Building the Kantorovich potential of five electrons on 11 sites of a square lattice

A finite lattice model has five electrons, at most one per site. The sites are A (2,0), B (1,1), C (2,1), D (3,1), E (4,1), F (0,2), G (1,2), H (2,2), J (3,2), K (1,3), L (2,3):

      A
    B C D E
  F G H J
    K L

The gate-screened pair energy 200(1/r − 1/√(r² + 4)) is rounded to w = 111, 60, 29, 23, 13, 11, 10, 7, 5 at squared distances r² = 1, 2, 4, 5, 8, 9, 10, 13, 17. The mean occupations are ρ = A 0.2, B 0.3, C 0.4, D 0.5, E 0.9, F 0.2, G 0.4, H 0.9, J 0.5, K 0.3, L 0.4. A plan is a mixture of configurations (lists of occupied sites) with these means, and V is the least mean repulsion of any plan. No quantum state with these occupations has less.

The pair energies are
   B   C   D   E  F   G   H   J   K   L
A 60 111  60  23 13  23  29  23  10  11
B    111  29  11 60 111  60  23  29  23
C        111  29 23  60 111  60  23  29
D            111 10  23  60 111  13  23
E                 5  10  23  60   7  13
F                   111  29  11  60  23
G                       111  29 111  60
H                           111  60 111
J                                23  60
K                                   111

Given any potential u on the sites, call a configuration's repulsion minus its sum of u its net energy. If c is the lowest of the 462 net energies, averaging gives V ≥ c + Σ u_i ρ_i. Start from the Hartree potential Σ_{j≠i} w_ij ρ_j, rounded: u = A 170, B 221, C 314, D 299, E 138, F 143, G 276, H 287, J 290, K 199, L 236. The lowest is CDGJL, with c = 566 − 314 − 299 − 276 − 290 − 236 = −849, so V ≥ −849 + 1196 = 347.

If every lowest configuration has at most k electrons in a set S, but ρ(S) > k, raising u on S by δ gains δ(ρ(S) − k), until a fuller configuration ties. Each step scans many sets for an S with a large gain. It lists the configurations that are lowest, then one that ties with them soonest and its present net energy. A site written twice counts double, and is raised by 2δ.
1. S = DEH has ρ = 2.3 but gets 1 from CDGJL. BDEHK has 3 there, at 403 − 221 − 299 − 138 − 287 − 199 = −741, so δ = 108/2 = 54. Now u = (170, 221, 314, 353, 192, 143, 276, 341, 290, 199, 236), c = −903, V ≥ 417.2.
2. S = EFHJ has ρ = 2.5 but gets at most 2 from BDEHK, CDGJL. CEFJL has 3 there, at 313 − 314 − 192 − 143 − 290 − 236 = −862, so δ = 41. Now u = (170, 221, 314, 353, 233, 184, 276, 382, 331, 199, 236), c = −985, V ≥ 437.7.
3. S = GH has ρ = 1.3 but gets at most 1 from BDEHK, CEFJL. AEGHJ has 2 there, at 442 − 170 − 233 − 276 − 382 − 331 = −950, so δ = 35. Now u = (170, 221, 314, 353, 233, 184, 311, 417, 331, 199, 236), c = −1020, V ≥ 448.2.
4. S = ACHKL has ρ = 2.2 but gets 2 from AEGHJ, BDEHK. ADFHL has 3 there, at 369 − 170 − 353 − 184 − 417 − 236 = −991, so δ = 29. Now u = (199, 221, 343, 353, 233, 184, 311, 446, 331, 228, 265), c = −1078, V ≥ 454.
5. S = ABCDEHJL has ρ = 4.1 but gets 4 from ADFHL, AEGHJ, BDEHK. BDEHL has 5 there, at 464 − 221 − 353 − 233 − 446 − 265 = −1054, so δ = 24. Now u = (223, 245, 367, 377, 257, 184, 311, 470, 355, 228, 289), c = −1174, V ≥ 456.4.
6. S = CDGH has ρ = 2.2 but gets 2 from ADFHL, AEGHJ, BDEHK, BDEHL. ADEGH has 3 there, at 473 − 223 − 377 − 257 − 311 − 470 = −1165, so δ = 9. Now u = (223, 245, 376, 386, 257, 184, 320, 479, 355, 228, 289), c = −1192, V ≥ 458.2.
7. S = CDGHJKL has ρ = 3.4 but gets 3 from ADEGH, ADFHL, AEGHJ, BDEHK, BDEHL. CEHJK has 4 there, at 507 − 376 − 257 − 479 − 355 − 228 = −1188, so δ = 4. Now u = (223, 245, 380, 390, 257, 184, 324, 483, 359, 232, 293), c = −1204, V ≥ 459.8.
8. S = BCFGH has ρ = 2.2 but gets 2 from ADEGH, ADFHL, AEGHJ, BDEHK, BDEHL, CEHJK. CEFHJ has 3 there, at 462 − 380 − 257 − 184 − 483 − 359 = −1201, so δ = 3. Now u = (223, 248, 383, 390, 257, 187, 327, 486, 359, 232, 293), c = −1210, V ≥ 460.4.
9. S = DEFGJKL has ρ = 3.2 but gets 3 from ADEGH, ADFHL, AEGHJ, BDEHK, BDEHL, CEFHJ, CEFHL, CEHJK. CEGJL has 4 there, at 410 − 383 − 257 − 327 − 359 − 293 = −1209, so δ = 1. Now u = (223, 248, 383, 391, 258, 188, 328, 486, 360, 233, 294), c = −1213, V ≥ 460.6.
10. S = DEFGHJKL has ρ = 4.1 but gets 4 from ADEGH, ADFHL, AEGHJ, BDEHK, BDEHL, CEFHJ, CEFHL, CEGJL, CEHJK. DEGHL has 5 there, at 545 − 391 − 258 − 328 − 486 − 294 = −1212, so δ = 1. Now u = (223, 248, 383, 392, 259, 189, 329, 487, 361, 234, 295), c = −1217, V ≥ 460.7.
11. S = ABBCCDFGGHHJKL has ρ = 6.1 but gets 6 from ADEGH, ADFHL, AEGHJ, BDEHK, BDEHL, CEFHJ, CEFHL, CEGJL, CEHJK, DEGHL. CDFHL has 7 there, at 530 − 383 − 392 − 189 − 487 − 295 = −1216, so δ = 1. Now u = (224, 250, 385, 393, 259, 190, 331, 489, 362, 235, 296), c = −1223, V ≥ 460.8.

The lowest configurations can now be mixed into ρ, and such a plan attains the bound:
probability | configuration | repulsion | sum of u
0.2 | AEGHJ | 23 + 23 + 29 + 23 + 10 + 23 + 60 + 111 + 29 + 111 = 442 | 1665
0.2 | BDEHK | 29 + 11 + 60 + 29 + 111 + 60 + 13 + 23 + 7 + 60 = 403 | 1626
0.1 | BDEHL | 29 + 11 + 60 + 23 + 111 + 60 + 23 + 23 + 13 + 111 = 464 | 1687
0.1 | CDFHL | 111 + 23 + 111 + 29 + 10 + 60 + 23 + 29 + 23 + 111 = 530 | 1753
0.1 | CEFHJ | 29 + 23 + 111 + 60 + 5 + 23 + 60 + 29 + 11 + 111 = 462 | 1685
0.1 | CEGJL | 29 + 60 + 60 + 29 + 10 + 60 + 13 + 29 + 60 + 60 = 410 | 1633
0.1 | CEHJK | 29 + 111 + 60 + 23 + 23 + 60 + 7 + 111 + 60 + 23 = 507 | 1730
0.1 | DEGHL | 111 + 23 + 60 + 23 + 10 + 23 + 13 + 111 + 60 + 111 = 545 | 1768
Hence V = 0.2·442 + 0.2·403 + 0.1·464 + 0.1·530 + 0.1·462 + 0.1·410 + 0.1·507 + 0.1·545 = 460.8, which is 136.95 below the mean field, Σ_{i<j} w_ij ρ_i ρ_j = 597.75. Relative to that 136.95, the gap was 83% initially, 9.2% after step 3, 1.9% after step 6, 0.15% after step 9 and 0.073% after step 10.